What an optimal T2′ certificate looks like

Example 1: fulminic acid with its N–C–H angle at 135°, in 6-31G

Fulminic acid (CHNO, SMILES C#[N+][O-]), with its N–C–H angle set to 135°. Its nuclei are fixed at these points, in Å:
C 0.507 −1.066 0
N −0.017 −0.04 0
O −0.553 1.009 0
H 1.499 −1.387 0
We keep 16 electrons in 26 localized RHF/6-31G orbitals, and freeze 6 core electrons. Filled in Hartree–Fock: 1 = σ(C–N), 2 = πz(C–N), 3 = π(C–N), 4 = σ(C–H), 5 = σ(N–O), 6 = s(O), 7 = p(O), 8 = pz(O). Empty: 9 = πz*(C–N), 10 = σ*(C–N), 11 = π*(C–N–O), 12 = σ*(C–H), 13 = σ*(N–O). Outer (empty, and beyond the valence shells): 14–17 = s, px, py, pz on C; 18–21 = s, px, py, pz on N; 22–25 = s, px, py, pz on O; 26 = s on H.

H is the Hamiltonian in these orbitals, defined by its integrals rounded to doubles, and E₀ is its lowest singlet energy, in this finite basis and not the continuum. Energies are in millihartree, measured from the Hartree–Fock energy, rounded to −167.52157 hartree. Hartree–Fock means the solution that our iterations reach, which need not be the lowest. Bounds are proved, rounding errors included, and other numbers are only computed. The bounds are rounded outwards, and the windows between them come from the printed numbers. A solve can stop short of its optimum, usually by under 0.1 millihartree, so two solves of the same program can differ slightly.

A lower bound L comes from a semidefinite program that writes H − L as a sum of squares, plus terms that vanish at this electron number and spin. The P, Q and G conditions supply the squares O†O in which O is a sum of terms a_p a_q (P), of terms a†_p a†_q (Q), or of terms a†_p a_q and a constant (G). The T2′ condition supplies (C + u)†(C + u) + (C + v)(C + v)†, whose three-body parts cancel. Here C is a sum of cubic terms a†_p a_q a_r, and u and v are sums of single annihilators. We use the doublet part of T2′, in which C has spin ½ and is a sum of terms E_pq a_r, where E_pq = a†_p↑ a_q↑ + a†_p↓ a_q↓. The dual program minimizes the energy over one- and two-electron density matrices that give the vanishing terms a zero mean and no allowed square a negative one. No real state need have these relaxed density matrices. A square's mean is a quadratic form in its coefficients, so each condition says that this form's matrix has no negative eigenvalue. To write it, we normal-order the terms with respect to Hartree–Fock, and count distinct products of spin-orbital operators as orthonormal.

An upper bound comes from a trial state, for which we try two or more choices of orbitals and starting point, suggested by a rough solve with T2′, and keep the most promising. Apart from the bound, we compute the state's second-order perturbation correction, from a random sample of its terms if there are too many to sum. After the rough solve, each solve starts near the trial state's density matrices or from an earlier solution, so a relaxed value that hardly affects the lower bound can stay too close to the trial state's.

A selected-CI trial state of about 1 million determinants in localized orbitals gives E₀ ≤ −365.4, and second-order perturbation theory would lower its energy by 4.2. P, Q and G give E₀ ≥ −464.0, so the window between the bounds is 98.6 wide. Adding T2′ gives E₀ ≥ −373.5, a window of 8.1.

Where the energy is. The pair energy of two occupied orbitals is the mean of the terms of H that move an electron from each into the empty orbitals.
pair (a selection) | in the trial state | relaxed, with P, Q and G | relaxed, with T2′ too
1,2: σ(C–N), πz(C–N) | −17.7 | −23.5 | −18.1
1,3: σ(C–N), π(C–N) | −16.7 | −21.8 | −17.2
2,2: πz(C–N), πz(C–N) | −20.5 | −24.8 | −21.0
2,3: πz(C–N), π(C–N) | −31.2 | −36.8 | −31.9
3,3: π(C–N), π(C–N) | −22.1 | −26.7 | −22.6
4,4: σ(C–H), σ(C–H) | −17.4 | −23.9 | −17.9
5,5: σ(N–O), σ(N–O) | −14.2 | −19.3 | −14.6
5,7: σ(N–O), p(O) | −19.4 | −23.7 | −19.8
5,8: σ(N–O), pz(O) | −15.9 | −19.8 | −16.3
6,7: s(O), p(O) | −13.6 | −17.7 | −14.1
7,7: p(O), p(O) | −17.4 | −21.6 | −17.8
7,8: p(O), pz(O) | −27.5 | −31.8 | −28.1

Where the slack is. The certificate isn't unique, since a conserved quantity such as N̂ times an annihilator can be moved between C and u and v. We move all of those out of C, which makes its coefficients traceless. A block's weight is the sum of its squared coefficients, its rank counts its orthogonal squares that weigh over 1 millihartree, and its slack is the mean of its squares in the trial state. The slacks add up to the window, apart from rounding. A spin multiplet of squares counts once in the rank, and in full in the weight. With T2′, the ranks can depend on how many squares our solver starts with, and need not be what the optimum requires. With P, Q and G alone:
block | rank | weight | slack
singlet P | 160 | 13000 | 8.29
triplet P | 120 | 25000 | 8.12
singlet Q | 27 | 2600 | 7.64
triplet Q | 6 | 1400 | 3.82
singlet G | 155 | 34000 | 53.41
triplet G | 90 | 14000 | 17.26
With T2′:
block | rank | weight | slack
singlet P | 75 | 5600 | 0.09
triplet P | 56 | 4400 | 0.02
singlet Q | 4 | 410 | 0.08
triplet Q | 0 | under 1 | 0.00
singlet G | 14 | 3000 | 1.24
triplet G | 6 | 85 | 0.00
T2′ | 29 | 41000 | 6.57

Dressed annihilators. The Hartree–Fock state is annihilated by a_s if s is empty and by a†_s if s is filled. So call a_s the leading term of s, in u if s is empty and in v if it is filled. Let Z be the Gram matrix of the T2′ squares' coefficients, shared equally between the two spins, and let W be its block on the leading terms. Column s of Z W⁻¹ defines a square τ_s with the coefficient 1 on the leading term of s and 0 on the other leading terms. With no repulsion, W could be f − μ on the empty orbitals and μ − f on the filled ones, for the Fock matrix f and a Fermi level μ. The table compares them, for the valence orbitals and one outer orbital of each type. It then gives, in thousandths, the trial state's mean of the leading term's square alone (n_s or 1 − n_s, for one spin), its mean of τ_s, and the mean of τ_s at the relaxed density matrices of P, Q and G, where a negative value is a violation. We start the solver with each W_ss near |f_ss − μ|. We stop it once the bound has settled, so a W_ss that hardly affects the bound can still be well off its optimal value.
orbital (a selection) | f_ss | W_ss | leading term alone | τ_s | τ_s, relaxed
1 σ(C–N) | −1277 | 856 | 10.1 | 0.29 | −7.7
2 πz(C–N) | −605 | 282 | 34.3 | 0.82 | −9.3
3 π(C–N) | −579 | 264 | 41.2 | 1.10 | −11.1
4 σ(C–H) | −805 | 472 | 15.1 | 0.46 | −9.9
5 σ(N–O) | −1342 | 926 | 14.0 | 0.31 | −7.3
6 s(O) | −948 | 551 | 8.8 | 0.39 | −6.4
7 p(O) | −534 | 211 | 32.2 | 1.51 | −11.2
8 pz(O) | −522 | 188 | 29.1 | 1.20 | −5.6
9 πz*(C–N) | 231 | 136 | 51.4 | 1.35 | −19.7
10 σ*(C–N) | 1032 | 847 | 9.2 | 0.26 | −5.4
11 π*(C–N–O) | 241 | 142 | 59.5 | 1.93 | −22.2
12 σ*(C–H) | 604 | 482 | 12.1 | 0.40 | −2.5
13 σ*(N–O) | 742 | 521 | 16.4 | 0.42 | −7.4
14 outer s(C) | 818 | 705 | 1.8 | 0.11 | −0.4
15 outer px(C) | 817 | 700 | 1.7 | 0.09 | −0.4
18 outer s(N) | 1258 | 1107 | 1.5 | 0.11 | −0.5
19 outer px(N) | 1071 | 923 | 2.8 | 0.13 | −0.7
22 outer s(O) | 1944 | 1721 | 3.7 | 0.08 | −0.6
23 outer px(O) | 1251 | 1047 | 5.1 | 0.12 | −1.1
26 outer s(H) | 776 | 665 | 1.2 | 0.07 | 0.2

Off the diagonal:
orbitals (a selection) | f_st | W_st
5,6 (occupied) | −332 | 287
3,7 (occupied) | −145 | 114
2,8 (occupied) | −145 | 113
1,5 (occupied) | −133 | 123
12,26 (empty) | 405 | 332
20,22 (empty) | −354 | −344
10,16 (empty) | −284 | −232
10,13 (empty) | 249 | 222

Double excitations. If the state has the amplitude t on the excitation i↑ j↓ → a↑ b↓, then to first order τ_a needs the term −t E_bj a_i and τ_i the term t E_jb a_a, in order to vanish on it. First-order perturbation theory with the diagonal of f gives t = −(ai|bj)/Δ, where Δ = f_aa + f_bb − f_ii − f_jj. The trial state's counterpart is ⟨a†_a↑ a†_b↓ a_j↓ a_i↑⟩.
i,j → a,b (a selection) | (ai|bj) | Δ | first-order t | trial state | coefficient in τ_a | in τ_i
1,1 → 10,10: σ(C–N), σ(C–N) → σ*(C–N), σ*(C–N) | 147 | 4618 | −0.032 | −0.036 | 0.033 | −0.035
1,3 → 10,11: σ(C–N), π(C–N) → σ*(C–N), π*(C–N–O) | 109 | 3129 | −0.035 | −0.034 | 0.032 | −0.037
2,1 → 9,10: πz(C–N), σ(C–N) → πz*(C–N), σ*(C–N) | 114 | 3145 | −0.036 | −0.036 | 0.036 | −0.038
2,2 → 9,9: πz(C–N), πz(C–N) → πz*(C–N), πz*(C–N) | 149 | 1672 | −0.089 | −0.107 | 0.106 | −0.119
2,3 → 9,11: πz(C–N), π(C–N) → πz*(C–N), π*(C–N–O) | 116 | 1656 | −0.070 | −0.070 | 0.074 | −0.081
2,8 → 9,9: πz(C–N), pz(O) → πz*(C–N), πz*(C–N) | −20 | 1589 | 0.013 | 0.036 | −0.045 | 0.035
3,3 → 11,11: π(C–N), π(C–N) → π*(C–N–O), π*(C–N–O) | 147 | 1640 | −0.090 | −0.118 | 0.119 | −0.133
3,7 → 11,11: π(C–N), p(O) → π*(C–N–O), π*(C–N–O) | −11 | 1595 | 0.007 | 0.040 | −0.055 | 0.044
4,4 → 12,12: σ(C–H), σ(C–H) → σ*(C–H), σ*(C–H) | 151 | 2818 | −0.054 | −0.072 | 0.061 | −0.058
5,5 → 13,13: σ(N–O), σ(N–O) → σ*(N–O), σ*(N–O) | 202 | 4168 | −0.048 | −0.056 | 0.052 | −0.058
7,5 → 11,13: p(O), σ(N–O) → π*(C–N–O), σ*(N–O) | −103 | 2859 | 0.036 | 0.037 | −0.040 | 0.047
7,7 → 11,11: p(O), p(O) → π*(C–N–O), π*(C–N–O) | 104 | 1550 | −0.067 | −0.078 | 0.091 | −0.114
8,7 → 9,11: pz(O), p(O) → πz*(C–N), π*(C–N–O) | 72 | 1528 | −0.047 | −0.050 | 0.062 | −0.067
8,8 → 9,9: pz(O), pz(O) → πz*(C–N), πz*(C–N) | 73 | 1506 | −0.048 | −0.058 | 0.065 | −0.075
8,8 → 25,25: pz(O), pz(O) → outer pz(O), outer pz(O) | 132 | 3526 | −0.037 | −0.038 | 0.043 | −0.021

Other terms. These are the largest coefficients of E_pq a_r in some of the τ_s. Before each we give the integral (sr|pq), to which its product with a†_s contributes.

τ_2, led by πz(C–N):
p,q,r | (sr|pq) | coefficient
17,17,9: outer pz(C), outer pz(C), πz*(C–N) | 81 | −0.14
4,4,9: σ(C–H), σ(C–H), πz*(C–N) | 106 | −0.13
17,9,17: outer pz(C), πz*(C–N), outer pz(C) | 47 | −0.12
12,12,9: σ*(C–H), σ*(C–H), πz*(C–N) | 93 | −0.12
2,9,9: πz(C–N), πz*(C–N), πz*(C–N) | 149 | −0.12
21,21,9: outer pz(N), outer pz(N), πz*(C–N) | −102 | 0.10
5,5,9: σ(N–O), σ(N–O), πz*(C–N) | −166 | 0.10
14,14,9: outer s(C), outer s(C), πz*(C–N) | 60 | −0.09

τ_4, led by σ(C–H):
p,q,r | (sr|pq) | coefficient
26,12,26: outer s(H), σ*(C–H), outer s(H) | −68 | 0.18
26,26,4: outer s(H), outer s(H), σ(C–H) | 467 | −0.17
26,26,12: outer s(H), outer s(H), σ*(C–H) | −100 | 0.17
12,12,4: σ*(C–H), σ*(C–H), σ(C–H) | 647 | −0.17
26,12,12: outer s(H), σ*(C–H), σ*(C–H) | −29 | 0.14
4,4,4: σ(C–H), σ(C–H), σ(C–H) | 690 | −0.11
12,12,12: σ*(C–H), σ*(C–H), σ*(C–H) | −26 | 0.07
16,16,4: outer py(C), outer py(C), σ(C–H) | 424 | −0.06

τ_11, led by π*(C–N–O):
p,q,r | (sr|pq) | coefficient
6,6,7: s(O), s(O), p(O) | 184 | 0.26
22,22,7: outer s(O), outer s(O), p(O) | 122 | 0.20
7,7,7: p(O), p(O), p(O) | 140 | 0.19
24,24,7: outer py(O), outer py(O), p(O) | 117 | 0.19
23,23,7: outer px(O), outer px(O), p(O) | 134 | 0.18
26,12,12: outer s(H), σ*(C–H), σ*(C–H) | 4 | −0.18
25,25,7: outer pz(O), outer pz(O), p(O) | 121 | 0.18
6,7,6: s(O), p(O), s(O) | 54 | 0.17

τ_13, led by σ*(N–O):
p,q,r | (sr|pq) | coefficient
6,6,6: s(O), s(O), s(O) | 66 | 0.14
5,5,13: σ(N–O), σ(N–O), σ*(N–O) | 817 | 0.07
24,24,6: outer py(O), outer py(O), s(O) | 32 | 0.07
6,6,5: s(O), s(O), σ(N–O) | −160 | −0.06
22,22,6: outer s(O), outer s(O), s(O) | 12 | 0.06
1,1,1: σ(C–N), σ(C–N), σ(C–N) | −70 | −0.06
8,8,5: pz(O), pz(O), σ(N–O) | −139 | −0.05
22,24,6: outer s(O), outer py(O), s(O) | 41 | 0.05

How the squares rebuild H. The term a†_s↑ a†_p↓ a_q↓ a_r↑ has the coefficient (sr|pq) in H. The T2′ squares supply it through products of a cubic term with a single operator from u or v, which can carry any of the four indices, and through products of two cubic terms. Up to rounding, the parts in each row add up to the integral.
integral (a selection) | value | single s | single r | single p | single q | two cubic terms | P | Q and G
(2,9|21,9) | −75 | −14 | −1 | −27 | 13 | −21 | 1 | −25
(4,12|4,12) | 151 | 28 | 33 | 28 | 33 | −4 | 17 | 15
(5,13|5,13) | 202 | 50 | 29 | 50 | 29 | 3 | 1 | 39
(6,7|6,7) | 107 | 33 | 5 | 33 | 5 | −1 | 0 | 31
(6,8|6,8) | 119 | 29 | 6 | 29 | 6 | 1 | 0 | 48
(6,8|22,25) | 86 | 38 | 15 | 5 | 19 | 9 | 0 | 0
(12,26|12,26) | 90 | −3 | −19 | −3 | −19 | 0 | 133 | 1
(22,25|22,25) | 82 | −2 | 15 | −2 | 15 | 15 | 39 | 0

Example 2: fulminic acid with its N–C–H angle at 155°, in 6-31G

The definitions and methods carry over from above, with every symbol now referring to this example.

Fulminic acid (CHNO, SMILES C#[N+][O-]), with its N–C–H angle set to 155°. Its nuclei are fixed at these points, in Å:
C 0.69 −0.946 0
N −0.005 −0.027 0
O −0.715 0.913 0
H 1.611 −1.435 0
We keep 16 electrons in 26 localized RHF/6-31G orbitals, and freeze 6 core electrons. Filled in Hartree–Fock: 1 = σ(C–N), 2 = πz(C–N), 3 = π(C–N), 4 = σ(C–H), 5 = σ(N–O), 6 = s(O), 7 = p(O), 8 = pz(O). Empty: 9 = πz*(C–N), 10 = σ*(C–N), 11 = π*(C–N–O), 12 = σ*(C–H), 13 = σ*(N–O). Outer (empty, and beyond the valence shells): 14–17 = s, px, py, pz on C; 18–21 = s, px, py, pz on N; 22–25 = s, px, py, pz on O; 26 = s on H.

Energies are in millihartree, measured from the Hartree–Fock energy, rounded to −167.53177 hartree.

A selected-CI trial state of about 1 million determinants in localized orbitals gives E₀ ≤ −360.9, and second-order perturbation theory would lower its energy by 4.1. P, Q and G give E₀ ≥ −457.2, so the window between the bounds is 96.3 wide. Adding T2′ gives E₀ ≥ −368.7, a window of 7.8.

Where the energy is.
pair (a selection) | in the trial state | relaxed, with P, Q and G | relaxed, with T2′ too
1,2: σ(C–N), πz(C–N) | −18.0 | −23.7 | −18.4
1,3: σ(C–N), π(C–N) | −17.6 | −23.1 | −18.1
2,2: πz(C–N), πz(C–N) | −20.6 | −24.9 | −21.1
2,3: πz(C–N), π(C–N) | −31.4 | −37.0 | −32.0
3,3: π(C–N), π(C–N) | −21.2 | −25.6 | −21.7
4,4: σ(C–H), σ(C–H) | −17.5 | −24.0 | −18.0
5,7: σ(N–O), p(O) | −17.9 | −22.0 | −18.3
7,8: p(O), pz(O) | −27.6 | −32.1 | −28.2

Where the slack is. With P, Q and G alone:
block | rank | weight | slack
singlet P | 159 | 13000 | 7.85
triplet P | 118 | 25000 | 7.78
singlet Q | 27 | 2600 | 7.35
triplet Q | 7 | 1400 | 3.89
singlet G | 155 | 34000 | 52.57
triplet G | 91 | 14000 | 16.73
With T2′:
block | rank | weight | slack
singlet P | 73 | 5700 | 0.09
triplet P | 56 | 4600 | 0.02
singlet Q | 4 | 410 | 0.08
triplet Q | 0 | under 1 | 0.00
singlet G | 14 | 3000 | 1.19
triplet G | 6 | 73 | 0.00
T2′ | 30 | 41000 | 6.24

Dressed annihilators.
orbital (a selection) | f_ss | W_ss | leading term alone | τ_s | τ_s, relaxed
1 σ(C–N) | −1278 | 869 | 10.3 | 0.28 | −7.7
2 πz(C–N) | −598 | 286 | 34.0 | 0.76 | −9.2
3 π(C–N) | −590 | 280 | 36.2 | 0.92 | −10.2
4 σ(C–H) | −817 | 494 | 14.2 | 0.40 | −9.6
5 σ(N–O) | −1330 | 926 | 14.0 | 0.30 | −7.3
6 s(O) | −937 | 554 | 8.8 | 0.37 | −6.4
7 p(O) | −514 | 197 | 30.1 | 1.42 | −9.5
8 pz(O) | −511 | 192 | 28.5 | 1.14 | −6.5
9 πz*(C–N) | 232 | 127 | 50.2 | 1.33 | −19.2
10 σ*(C–N) | 1056 | 856 | 9.6 | 0.27 | −5.4
11 π*(C–N–O) | 249 | 140 | 53.1 | 1.61 | −20.6
12 σ*(C–H) | 626 | 485 | 10.9 | 0.32 | −2.0
13 σ*(N–O) | 750 | 518 | 16.3 | 0.40 | −7.3
14 outer s(C) | 784 | 664 | 1.7 | 0.10 | −0.3
15 outer px(C) | 843 | 712 | 1.6 | 0.09 | −0.3
18 outer s(N) | 1330 | 1165 | 1.5 | 0.10 | −0.5
19 outer px(N) | 1102 | 946 | 2.4 | 0.11 | −0.6
22 outer s(O) | 1956 | 1721 | 3.7 | 0.08 | −0.6
23 outer px(O) | 1259 | 1047 | 4.8 | 0.12 | −1.0
26 outer s(H) | 751 | 623 | 1.2 | 0.07 | 0.1

Off the diagonal:
orbitals (a selection) | f_st | W_st
5,6 (occupied) | −333 | 288
3,7 (occupied) | −145 | 114
2,8 (occupied) | −144 | 113
1,5 (occupied) | −133 | 123
12,26 (empty) | 407 | 332
20,22 (empty) | −314 | −304
10,12 (empty) | −255 | −224
10,13 (empty) | 252 | 224

Double excitations.
i,j → a,b (a selection) | (ai|bj) | Δ | first-order t | trial state | coefficient in τ_a | in τ_i
1,1 → 10,10: σ(C–N), σ(C–N) → σ*(C–N), σ*(C–N) | 151 | 4668 | −0.032 | −0.037 | 0.033 | −0.036
1,3 → 10,11: σ(C–N), π(C–N) → σ*(C–N), π*(C–N–O) | 113 | 3173 | −0.036 | −0.035 | 0.032 | −0.038
2,1 → 9,10: πz(C–N), σ(C–N) → πz*(C–N), σ*(C–N) | 115 | 3164 | −0.036 | −0.036 | 0.036 | −0.038
2,2 → 9,9: πz(C–N), πz(C–N) → πz*(C–N), πz*(C–N) | 149 | 1660 | −0.090 | −0.108 | 0.107 | −0.119
2,3 → 9,11: πz(C–N), π(C–N) → πz*(C–N), π*(C–N–O) | 118 | 1669 | −0.071 | −0.069 | 0.075 | −0.081
2,8 → 9,9: πz(C–N), pz(O) → πz*(C–N), πz*(C–N) | −18 | 1573 | 0.011 | 0.037 | −0.046 | 0.035
3,2 → 9,11: π(C–N), πz(C–N) → πz*(C–N), π*(C–N–O) | 15 | 1669 | −0.009 | −0.029 | 0.022 | −0.028
3,3 → 11,11: π(C–N), π(C–N) → π*(C–N–O), π*(C–N–O) | 148 | 1678 | −0.088 | −0.111 | 0.113 | −0.126
3,7 → 11,11: π(C–N), p(O) → π*(C–N–O), π*(C–N–O) | −15 | 1602 | 0.009 | 0.038 | −0.051 | 0.041
4,4 → 12,12: σ(C–H), σ(C–H) → σ*(C–H), σ*(C–H) | 154 | 2886 | −0.053 | −0.073 | 0.062 | −0.056
5,5 → 13,13: σ(N–O), σ(N–O) → σ*(N–O), σ*(N–O) | 201 | 4160 | −0.048 | −0.056 | 0.051 | −0.058
7,5 → 11,13: p(O), σ(N–O) → π*(C–N–O), σ*(N–O) | −93 | 2843 | 0.033 | 0.034 | −0.038 | 0.043
7,7 → 11,11: p(O), p(O) → π*(C–N–O), π*(C–N–O) | 90 | 1526 | −0.059 | −0.070 | 0.082 | −0.100
8,5 → 9,13: pz(O), σ(N–O) → πz*(C–N), σ*(N–O) | −85 | 2823 | 0.030 | 0.033 | −0.034 | 0.038
8,7 → 9,11: pz(O), p(O) → πz*(C–N), π*(C–N–O) | 72 | 1506 | −0.048 | −0.050 | 0.062 | −0.067
8,8 → 9,9: pz(O), pz(O) → πz*(C–N), πz*(C–N) | 81 | 1486 | −0.055 | −0.063 | 0.072 | −0.082
8,8 → 25,25: pz(O), pz(O) → outer pz(O), outer pz(O) | 129 | 3526 | −0.037 | −0.037 | 0.042 | −0.020

Other terms.

τ_3, led by π(C–N):
p,q,r | (sr|pq) | coefficient
16,16,11: outer py(C), outer py(C), π*(C–N–O) | 68 | −0.14
4,4,11: σ(C–H), σ(C–H), π*(C–N–O) | 106 | −0.13
12,12,11: σ*(C–H), σ*(C–H), π*(C–N–O) | 97 | −0.13
3,11,11: π(C–N), π*(C–N–O), π*(C–N–O) | 148 | −0.13
15,15,11: outer px(C), outer px(C), π*(C–N–O) | 58 | −0.11
5,5,11: σ(N–O), σ(N–O), π*(C–N–O) | −163 | 0.11
17,17,11: outer pz(C), outer pz(C), π*(C–N–O) | 66 | −0.11
13,13,11: σ*(N–O), σ*(N–O), π*(C–N–O) | −147 | 0.10

τ_4, led by σ(C–H):
p,q,r | (sr|pq) | coefficient
26,12,26: outer s(H), σ*(C–H), outer s(H) | −68 | 0.20
12,12,4: σ*(C–H), σ*(C–H), σ(C–H) | 658 | −0.19
26,26,12: outer s(H), outer s(H), σ*(C–H) | −100 | 0.19
26,26,4: outer s(H), outer s(H), σ(C–H) | 468 | −0.18
26,12,12: outer s(H), σ*(C–H), σ*(C–H) | −29 | 0.16
4,4,4: σ(C–H), σ(C–H), σ(C–H) | 699 | −0.12
12,12,12: σ*(C–H), σ*(C–H), σ*(C–H) | −28 | 0.07
12,4,26: σ*(C–H), σ(C–H), outer s(H) | 44 | 0.06

How the squares rebuild H.
integral (a selection) | value | single s | single r | single p | single q | two cubic terms | P | Q and G
(2,9|21,9) | −75 | −14 | −1 | −27 | 12 | −21 | 1 | −24
(3,7|3,11) | −55 | −14 | 1 | −15 | −9 | −8 | 0 | −9
(4,12|4,12) | 154 | 29 | 33 | 29 | 33 | −4 | 20 | 16
(4,26|12,26) | −68 | −16 | −14 | 2 | −18 | −1 | −22 | 0
(5,13|5,13) | 201 | 50 | 29 | 50 | 29 | 3 | 1 | 39
(6,7|6,7) | 112 | 32 | 6 | 32 | 6 | 0 | 0 | 38
(6,7|22,23) | 68 | 32 | 12 | 3 | 14 | 7 | 0 | 0
(6,8|6,8) | 116 | 30 | 6 | 30 | 6 | 0 | 0 | 42
(6,8|22,25) | 86 | 39 | 15 | 4 | 18 | 9 | 0 | 0
(14,17|14,17) | 72 | −1 | 0 | −1 | 0 | 11 | 62 | 0
(22,25|22,25) | 82 | −2 | 15 | −2 | 15 | 15 | 42 | 0

Example 3: formaldoxime with its C–H5 bond stretched to 2.60 Å, in 6-31G

The definitions and methods carry over from above, with every symbol now referring to this example.

Formaldoxime (CH₃NO, SMILES C=NO), with its C–H5 bond stretched from 1.08 to 2.60 Å. Its nuclei are fixed at these points, in Å:
C −0.196 −1.089 0
N 0.459 −0.017 0
O −0.289 1.152 0
H4 −1.28 −1.145 0
H5 1.187 −3.29 0
H6 0.367 1.864 0
We keep 18 electrons in 30 delocalized RHF/6-31G orbitals, and freeze 6 core electrons. They are named by their main parts. Filled in Hartree–Fock: 1 = σ(C–N) + σ(N–O) + sp(O) + σ(O–H6), 2 = σ(C–N) − σ(O–H6), 3 = σ(C–H4) − sp(N) − σ(N–O), 4 = σ(C–N) − σ(C–H4) + sp(N) − σ(N–O) − sp(O) + σ(O–H6), 5 = σ(C–N) − σ(C–H4) − sp(N) − σ(N–O) + sp(O) − σ(O–H6), 6 = πz(C–N) + pz(O), 7 = σ(C–H5) + sp(N) + sp(O), 8 = πz(C–N) − pz(O), 9 = σ(C–H5). Empty: 10 = σ*(C–H5), 11 = πz*(C–N), 12 = σ*(C–H4) + σ*(N–O) − σ*(O–H6), 13 = σ*(O–H6), 14 = σ*(C–N) + σ*(C–H4) − σ*(N–O), 15 = σ*(C–N). Outer (empty, and beyond the valence shells): 16–19 = s, px, py, pz on C; 20–23 = s, px, py, pz on N; 24–27 = s, px, py, pz on O; 28 = s on H4; 29 = s on H5; 30 = s on H6.

Energies are in millihartree, measured from the Hartree–Fock energy, rounded to −168.50743 hartree.

A selected-CI trial state of about 1 million determinants in localized orbitals gives E₀ ≤ −443.2, and second-order perturbation theory would lower its energy by 8.2. P, Q and G give E₀ ≥ −563.7, so the window between the bounds is 120.5 wide. Adding T2′ gives E₀ ≥ −457.4, a window of 14.2.

Where the energy is.
pair (a selection) | in the trial state | relaxed, with P, Q and G | relaxed, with T2′ too
2,8 | −10.6 | −14.3 | −11.0
3,5 | −9.7 | −13.9 | −10.2
4,7 | −10.3 | −13.6 | −11.1
6,8 | −13.6 | −15.5 | −13.7
7,8 | −13.7 | −18.6 | −14.8
8,8 | −20.3 | −23.8 | −21.0
9,9 | −64.5 | −65.6 | −64.1

Where the slack is. With P, Q and G alone:
block | rank | weight | slack
singlet P | 218 | 16000 | 10.59
triplet P | 159 | 30000 | 10.30
singlet Q | 30 | 2500 | 9.51
triplet Q | 6 | 720 | 2.16
singlet G | 201 | 36000 | 66.59
triplet G | 117 | 16000 | 21.26
With T2′:
block | rank | weight | slack
singlet P | 86 | 6100 | 0.15
triplet P | 60 | 3700 | 0.01
singlet Q | 8 | 810 | 0.26
triplet Q | 0 | under 1 | 0.00
singlet G | 25 | 3200 | 1.95
triplet G | 11 | 160 | 0.00
T2′ | 35 | 46000 | 11.70

Dressed annihilators. Here W is nearly singular, so in forming the τ_s we don't count the leading term of 9.
orbital (a selection) | f_ss | W_ss | leading term alone | τ_s | τ_s, relaxed
1 | −1475 | 973 | 7.5 | 0.29 | −5.4
2 | −1201 | 721 | 9.9 | 0.44 | −9.1
3 | −812 | 392 | 16.6 | 0.79 | −14.4
4 | −743 | 344 | 18.1 | 0.81 | −10.9
5 | −672 | 249 | 14.8 | 0.94 | −9.8
6 | −627 | 204 | 17.2 | 0.98 | −8.3
7 | −490 | 81 | 27.7 | 3.64 | −7.9
8 | −434 | 70 | 46.6 | 2.61 | −2.2
9 | −332 | 38 | 257.9 | – | –
10 | −10 | 45 | 264.0 | 3.89 | −11.7
11 | 195 | 163 | 51.8 | 2.02 | −25.2
12 | 405 | 317 | 21.2 | 1.14 | −14.0
13 | 509 | 428 | 13.1 | 0.47 | −3.5
14 | 621 | 535 | 13.2 | 0.54 | −7.7
15 | 855 | 736 | 10.8 | 0.44 | −7.6
16 | 930 | 852 | 2.2 | 0.19 | −1.0
17 | 846 | 785 | 1.7 | 0.16 | −0.7
20 | 1453 | 1331 | 2.8 | 0.16 | −0.9
21 | 1026 | 924 | 4.6 | 0.23 | −1.0
24 | 1754 | 1613 | 3.0 | 0.13 | −0.7
25 | 1307 | 1182 | 4.6 | 0.21 | −1.1
28 | 824 | 749 | 1.3 | 0.15 | −0.1

Off the diagonal:
orbitals (a selection) | f_st | W_st
13,30 (empty) | 348 | 287
14,28 (empty) | 320 | 258
15,18 (empty) | −194 | −162
24,25 (empty) | 186 | 185

Double excitations.
i,j → a,b (a selection) | (ai|bj) | Δ | first-order t | trial state | coefficient in τ_a | in τ_i
3,3 → 14,14 | 69 | 2866 | −0.024 | −0.031 | 0.027 | −0.027
3,9 → 10,10 | 18 | 1124 | −0.016 | −0.028 | 0.008 | −0.021
4,4 → 12,12 | 52 | 2296 | −0.023 | −0.026 | 0.026 | −0.028
4,4 → 13,13 | 94 | 2504 | −0.038 | −0.044 | 0.043 | −0.042
5,5 → 12,12 | 46 | 2154 | −0.021 | −0.024 | 0.023 | −0.029
6,6 → 11,11 | 59 | 1644 | −0.036 | −0.037 | 0.034 | −0.047
6,6 → 27,27 | 97 | 3592 | −0.027 | −0.030 | 0.029 | −0.013
7,7 → 12,12 | 35 | 1790 | −0.020 | −0.027 | 0.029 | −0.027
7,8 → 10,11 | 40 | 1109 | −0.036 | −0.032 | 0.037 | −0.060
8,2 → 11,15 | 65 | 2685 | −0.024 | −0.024 | 0.024 | −0.025
8,6 → 11,11 | 63 | 1451 | −0.043 | −0.057 | 0.050 | −0.058
8,8 → 11,11 | 124 | 1258 | −0.099 | −0.140 | 0.141 | −0.140
8,9 → 10,11 | 6 | 951 | −0.006 | −0.037 | 0.012 | −0.027
9,7 → 10,10 | 40 | 802 | −0.050 | −0.068 | 0.043 | –
9,9 → 10,10 | 159 | 644 | −0.247 | −0.402 | 0.432 | –

Other terms.

τ_10:
p,q,r | (sr|pq) | coefficient
29,29,10 | 425 | 0.69
29,29,9 | −193 | −0.69
9,9,10 | 380 | 0.54
9,10,9 | 159 | 0.50
9,9,9 | −31 | −0.44
10,9,9 | 159 | 0.43
10,10,9 | −29 | −0.40
9,10,10 | −29 | −0.39

τ_11:
p,q,r | (sr|pq) | coefficient
16,16,8 | 75 | 0.14
11,8,8 | 124 | 0.14
10,10,8 | 54 | 0.14
19,19,8 | 94 | 0.13
18,18,8 | 75 | 0.11
17,17,8 | 62 | 0.11
28,28,8 | 47 | 0.10
6,6,8 | −90 | −0.10

How the squares rebuild H.
integral (a selection) | value | single s | single r | single p | single q | two cubic terms | P | Q and G
(1,2|1,2) | 126 | 20 | 8 | 20 | 8 | 26 | 0 | 45
(3,5|8,11) | −78 | −12 | −2 | −8 | −14 | −26 | 0 | −16
(6,8|6,8) | 151 | 27 | 3 | 27 | 3 | 50 | 0 | 40
(8,11|8,11) | 124 | 12 | 24 | 12 | 24 | 22 | 2 | 28
(9,10|9,10) | 159 | 29 | 22 | 29 | 22 | 32 | 6 | 19
(9,10|29,10) | −86 | −10 | −3 | −27 | −7 | −12 | −27 | −1
(10,29|10,29) | 102 | 0 | 51 | 0 | 51 | −16 | 16 | 0
(13,30|13,30) | 84 | −3 | 8 | −3 | 8 | −8 | 80 | 2